Solvable potentials from below for a quadratic-plus-quartic potential in three dimensions

(a) A particle in three dimensions has H = −∇² + V with V = r⁴/4 − r²/4 (ħ²/2m = 1). E₀ < E₁ < … are its levels among radial states. Bound the first levels from below, each by its own solvable potential, and enclose the spacing E₁ − E₀.
(b) As in (a), with V = r⁴/2 − r²/4.
(c) As in (a), with V = 9r⁴ − r²/4.

Bounds are rounded outwards (lower ones down, upper ones up). Percentages and bounds on E₁ − E₀ come from the rounded numbers as printed.

(a) Here ∇²ψ = ψ″ + 2ψ′/r, with weight r².

By the min–max principle, V ≥ V₀ + C everywhere puts each level at least C above the matching level of V₀. The best V₀ can differ for each n.

Level n = 0. The harmonic potential V₀ = 9r²/16 has levels eₙ = (3/4)(4n + 3). Since
  V − V₀ + 2/3 = r⁴/4 − 13r²/16 + 2/3 = (1/4)(r² − 13/8)² + 5/768 ≥ 0
min–max gives E₀ ≥ 9/4 − 2/3 = 19/12.

Level n = 1. The harmonic potential V₀ = r² has levels eₙ = 4n + 3. Since
  V − V₀ + 25/16 = r⁴/4 − 5r²/4 + 25/16 = (1/4)(r² − 5/2)² ≥ 0
min–max gives E₁ ≥ 7 − 25/16 = 87/16.

Level n = 2. The harmonic potential V₀ = 16r²/9 has levels eₙ = (4/3)(4n + 3). Since
  V − V₀ + 33/8 = r⁴/4 − 73r²/36 + 33/8 = (1/4)(r² − 73/18)² + 17/1296 ≥ 0
min–max gives E₂ ≥ 44/3 − 33/8 = 253/24.

Upper bounds. The eigenvalues of H on any two-dimensional subspace, its Ritz values, lie above E₀ and E₁ in turn. Take φ = e^(−5r²/8) and the orthogonal χ = (r² − 6/5)φ. Matrix elements are taken as (g, Hh) = ∫(g′h′ + Vgh). Averaging over the normalized φ², ⟨rⁿ⁺²⟩/⟨rⁿ⟩ = 2(n + 3)/5, so ⟨r²⟩ = 6/5, ⟨r⁴⟩ = 12/5, ⟨r⁶⟩ = 168/25 and ⟨r⁸⟩ = 3024/125. Then
  (φ, Hφ) = ⟨r⁴/4 + 21r²/16⟩ = 3/5 + 63/40 = 87/40
  (φ, Hχ) = ⟨r⁶/4 + 81r⁴/80 − 163r²/40⟩ = 42/25 + 243/100 − 489/100 = −39/50
  (χ, Hχ) = ⟨r⁸/4 + 57r⁶/80 − 779r⁴/100 + 1189r²/100⟩ = 756/125 + 1197/250 − 2337/125 + 3567/250 = 801/125
  ‖χ‖² = ⟨r⁴ − 12r²/5 + 36/25⟩ = 12/5 − 72/25 + 36/25 = 24/25
The Ritz values solve (E − 87/40)(E − 267/40) = 507/800, so E₀ ≤ 177/40 − √((9/4)² + 507/800) < 2.04 and E₁ ≤ 177/40 + √((9/4)² + 507/800) < 6.82.

So 1.58 ≤ E₀ ≤ 2.04 and 5.43 ≤ E₁ ≤ 6.82, which gives 3.39 ≤ E₁ − E₀ ≤ 5.24. Numerically (not certified) the levels are 2.021, 6.706 and 12.532, so the lower bounds 1.58, 5.43 and 10.54 miss by 9.4%, 27% and 43% of the first spacing.

(b) Level n = 0. The harmonic potential V₀ = r² has levels eₙ = 4n + 3. Since
  V − V₀ + 25/32 = r⁴/2 − 5r²/4 + 25/32 = (1/2)(r² − 5/4)² ≥ 0
min–max gives E₀ ≥ 3 − 25/32 = 71/32.

Level n = 1. The harmonic potential V₀ = 9r²/4 has levels eₙ = (3/2)(4n + 3). Since
  V − V₀ + 25/8 = r⁴/2 − 5r²/2 + 25/8 = (1/2)(r² − 5/2)² ≥ 0
min–max gives E₁ ≥ 21/2 − 25/8 = 59/8.

Level n = 2. The harmonic potential V₀ = 25r²/9 has levels eₙ = (5/3)(4n + 3). Since
  V − V₀ + 37/8 = r⁴/2 − 109r²/36 + 37/8 = (1/2)(r² − 109/36)² + 107/2592 ≥ 0
min–max gives E₂ ≥ 55/3 − 37/8 = 329/24.

Upper bounds. Take φ = e^(−5r²/6) and the orthogonal χ = (r² − 9/10)φ. Averaging over the normalized φ², ⟨rⁿ⁺²⟩/⟨rⁿ⟩ = 3(n + 3)/10, so ⟨r²⟩ = 9/10, ⟨r⁴⟩ = 27/20, ⟨r⁶⟩ = 567/200 and ⟨r⁸⟩ = 15309/2000. Then
  (φ, Hφ) = ⟨r⁴/2 + 91r²/36⟩ = 27/40 + 91/40 = 59/20
  (φ, Hχ) = ⟨r⁶/2 + 187r⁴/90 − 673r²/120⟩ = 567/400 + 561/200 − 2019/400 = −33/40
  (χ, Hχ) = ⟨r⁸/2 + 293r⁶/180 − 6487r⁴/600 + 4819r²/400⟩ = 15309/4000 + 18459/4000 − 58383/4000 + 43371/4000 = 4689/1000
  ‖χ‖² = ⟨r⁴ − 9r²/5 + 81/100⟩ = 27/20 − 81/50 + 81/100 = 27/50
The Ritz values solve (E − 59/20)(E − 521/60) = 121/96, so E₀ ≤ 349/60 − √((43/15)² + 121/96) < 2.74 and E₁ ≤ 349/60 + √((43/15)² + 121/96) < 8.90.

So 2.21 ≤ E₀ ≤ 2.74 and 7.37 ≤ E₁ ≤ 8.90, which gives 4.63 ≤ E₁ − E₀ ≤ 6.69. Numerically (not certified) the levels are 2.724, 8.746 and 16.188, so the lower bounds 2.21, 7.37 and 13.70 miss by 8.5%, 23% and 41% of the first spacing.

(c) Level n = 0. The harmonic potential V₀ = 9r² has levels eₙ = 3(4n + 3). Since
  V − V₀ + 12/5 = 9r⁴ − 37r²/4 + 12/5 = 9(r² − 37/72)² + 67/2880 ≥ 0
min–max gives E₀ ≥ 9 − 12/5 = 33/5.

Level n = 1. The harmonic potential V₀ = 16r² has levels eₙ = 4(4n + 3). Since
  V − V₀ + 59/8 = 9r⁴ − 65r²/4 + 59/8 = 9(r² − 65/72)² + 23/576 ≥ 0
min–max gives E₁ ≥ 28 − 59/8 = 165/8.

Level n = 2. The harmonic potential V₀ = 25r² has levels eₙ = 5(4n + 3). Since
  V − V₀ + 71/4 = 9r⁴ − 101r²/4 + 71/4 = 9(r² − 101/72)² + 23/576 ≥ 0
min–max gives E₂ ≥ 55 − 71/4 = 149/4.

Upper bounds. Take φ = e^(−9r²/4) and the orthogonal χ = (r² − 1/3)φ. Averaging over the normalized φ², ⟨rⁿ⁺²⟩/⟨rⁿ⟩ = (n + 3)/9, so ⟨r²⟩ = 1/3, ⟨r⁴⟩ = 5/27, ⟨r⁶⟩ = 35/243 and ⟨r⁸⟩ = 35/243. Then
  (φ, Hφ) = ⟨9r⁴ + 20r²⟩ = 5/3 + 20/3 = 25/3
  (φ, Hχ) = ⟨9r⁶ + 17r⁴ − 47r²/3⟩ = 35/27 + 85/27 − 47/9 = −7/9
  (χ, Hχ) = ⟨9r⁸ + 14r⁶ − 91r⁴/3 + 110r²/9⟩ = 35/27 + 490/243 − 455/81 + 110/27 = 430/243
  ‖χ‖² = ⟨r⁴ − 2r²/3 + 1/9⟩ = 5/27 − 2/9 + 1/9 = 2/27
The Ritz values solve (E − 25/3)(E − 215/9) = 49/6, so E₀ ≤ 145/9 − √((70/9)² + 49/6) = 145/9 − 7√454/18 < 7.9 and E₁ ≤ 145/9 + √((70/9)² + 49/6) = 145/9 + 7√454/18 < 24.4.

So 6.6 ≤ E₀ ≤ 7.9 and 20.6 ≤ E₁ ≤ 24.4, which gives 12.7 ≤ E₁ − E₀ ≤ 17.8. Numerically (not certified) the levels are 7.79, 24.03 and 43.92, so the lower bounds 6.6, 20.6 and 37.2 miss by 7.3%, 21% and 41% of the first spacing.